Lowest level of a polyomino of 19 squares with free, repulsive and attractive walls

· · A B · ·
· C D E F ·
G H I J K L
M N O P Q R
· · S · · ·

In the union of these 19 unit squares, a particle has the energy ∫|∇ψ|² + ∮αψ², so that ∂ψ/∂n + αψ = 0 on the boundary. Here α = −1.5 along the bottom of MN and the top of G; α = 1 along the left of S, the bottom of S and the right of B; and α = 0 (free, or Neumann) on every other wall. Bound the lowest eigenvalue λ, in the continuum, and decide its sign. How does λ respond to a change of one wall?

Bounds are rounded outwards (lower ones down, upper ones up). Gaps come from the printed numbers.

A constant ψ gives λ ≤ (1×3 − 1.5×3)/19 = −3/38. Along a straight run of squares, the energy per unit probability is at least the lowest level of an interval with the same length and end coefficients.

direction | runs | length | α at the ends | level ≥
along x | AB | 2 | 0, 1 | 0.289
along x | CDEF | 4 | 0, 0 | 0
along x | GHIJKL, MNOPQR | 6 | 0, 0 | 0
along x | S | 1 | 0, 1 | 0.740
along y | ADIOS | 5 | 0, 1 | 0.069
along y | BEJP | 4 | 0, 0 | 0
along y | CHN | 3 | −1.5, 0 | −2.252
along y | FKQ | 3 | 0, 0 | 0
along y | GM | 2 | −1.5, −1.5 | −2.631
along y | LR | 2 | 0, 0 | 0

No square's two runs are cheaper than G's, so slicing gives λ ≥ −2.631.

From above, try a piecewise bilinear ψ with these corner values:

 ·  ·  0  0  0  ·  ·
 ·  1  0  0  0  0  ·
 7  3  1  0  0  0  0
 5  4  2  0  0  0  0
20 15  3  1  0  0  0
 ·  ·  0  1  ·  ·  ·

Summed over A to S, ∫|∇ψ|² = (0 + 0 + 28 + 4 + 0 + 0 + 48 + 30 + 16 + 0 + 0 + 0 + 1084 + 610 + 30 + 4 + 0 + 0 + 24)/6 = 313 and ∫ψ² = (0 + 0 + 70 + 4 + 0 + 0 + 834 + 240 + 28 + 0 + 0 + 0 + 4894 + 1576 + 96 + 4 + 0 + 0 + 66)/36 = 217. The integral of ψ² is 1283/3 where α = −1.5 and 10/3 where α = 1. So λ ≤ −1951/1302 ≤ −1.498.

Hersch's method gives each shared edge its own number p, and adds p∫ψ² over that edge to the energy on one side and −p∫ψ² on the other, which changes nothing in total. Each square then separates into intervals with these Robin coefficients at their ends (α at walls), and λ is at least the lowest square's level. The table gives each interval's two coefficients and its ground state, with rounded constants and coordinates measured within the square, and adds up the exact levels, each rounded down.

square | x ends: ground state | y ends: ground state | level ≥
A | (0, 0.99): cos(0.857x) | (−1.54, 0): cosh(1.66(1−y)) | 0.734 − 2.744 = −2.010
B | (−0.99, 1): sinh(0.988(1−x) + 2.6) | (−0.79, 0): cosh(1.02(1−y)) | −0.977 − 1.049 = −2.026
C | (0, 1.29): cos(0.941x) | (−1.59, 0): cosh(1.70(1−y)) | 0.884 − 2.890 = −2.006
D | (−1.29, 0.94): cosh(1.32(1−x) + 0.89) | (−0.74, 1.54): sinh(0.519(1−y) + 0.35) | −1.746 − 0.270 = −2.016
E | (−0.94, 1.12): sinh(0.909(1−x) + 1.1) | (−1.05, 0.79): cosh(1.09(1−y) + 0.92) | −0.826 − 1.185 = −2.011
F | (−1.12, 0): cosh(1.30(1−x)) | (−0.29, 0): cosh(0.566(1−y)) | −1.690 − 0.321 = −2.011
G | (0, 1.41): cos(0.969x) | (−0.63, −1.5): cosh(1.72y − 0.38) | 0.938 − 2.965 = −2.027
H | (−1.41, 0.79): cosh(1.46(1−x) + 0.61) | (−0.56, 1.59): sin(0.322(1−y) + 0.20) | −2.121 + 0.103 = −2.018
I | (−0.79, 1.63): sinh(0.593(1−x) + 0.38) | (−1.24, 0.74): cosh(1.29(1−y) + 0.65) | −0.352 − 1.670 = −2.022
J | (−1.63, 1.4): cosh(1.64(1−x) + 1.3) | (−0.07, 1.05): cos(0.822y + 0.085) | −2.689 + 0.675 = −2.014
K | (−1.4, 1.2): cosh(1.41(1−x) + 1.3) | (−0.24, 0.29): sinh(0.139(1−y) + 0.52) | −1.999 − 0.020 = −2.019
L | (−1.2, 0): cosh(1.37(1−x)) | (−0.14, 0): cosh(0.383(1−y)) | −1.869 − 0.147 = −2.016
M | (0, 0.46): cos(0.630x) | (−1.5, 0.63): cosh(1.56(1−y) + 0.43) | 0.397 − 2.426 = −2.029
N | (−0.46, 2.06): sin(0.649(1−x) + 0.31) | (−1.5, 0.56): cosh(1.56(1−y) + 0.37) | 0.421 − 2.445 = −2.024
O | (−2.06, 1.45): cosh(2.07(1−x) + 0.87) | (1.63, 1.24): cos(1.51y − 0.82) | −4.292 + 2.282 = −2.010
P | (−1.45, 1.49): sinh(1.45(1−x) + 2.1) | (0, 0.07): cos(0.262y) | −2.096 + 0.068 = −2.028
Q | (−1.49, 1.32): cosh(1.50(1−x) + 1.4) | (0, 0.24): cos(0.471y) | −2.249 + 0.221 = −2.028
R | (−1.32, 0): cosh(1.47(1−x)) | (0, 0.14): cos(0.366y) | −2.155 + 0.133 = −2.022
S | (1, 0): cos(0.860(1−x)) | (1, −1.63): cosh(1.66y + 0.70) | 0.740 − 2.755 = −2.015

Hence λ ≥ −2.029, set by M. Subdividing tightens this. Each row below uses the optimal p on its grid for the lower bound, and Rayleigh–Ritz with piecewise biquadratic functions for the upper one. The best trial state's kinetic energy is 2.11. Graded parts grow as 1:3:5:… from both ends.

parts per side | numbers p | functions | lower | upper | gap/kinetic energy | time
1 | 27 | 99 | −2.027 | −1.924 | 4.9% | 9 ms
2 equal | 130 | 349 | −1.989 | −1.948 | 1.9% | 20 ms
4 graded | 564 | 1305 | −1.968 | −1.956 | 0.57% | 60 ms
8 graded | 2344 | 5041 | −1.9605 | −1.9575 | 0.14% | 0.2 s
16 graded | 9552 | 19809 | −1.95856 | −1.95780 | 0.036% | 0.8 s

The attraction pulls λ below zero, which the constant trial state is the first to prove.

With a single wall changed, the same two methods give these enclosures of λ, for seven of the 16 walls.

wall | α | lower | upper
top of G | −1.5 → 0 | −1.832 | −1.830
bottom of MN | −1.5 → 0 | −1.110 | −1.106
right of B | 1 → 0 | −1.960 | −1.957
left of S | 1 → 0 | −1.966 | −1.964
bottom of S | 1 → 0 | −1.960 | −1.958
left of GM | 0 → ∞ | −0.6475 | −0.6444
left of A | 0 → ∞ | −1.959 | −1.957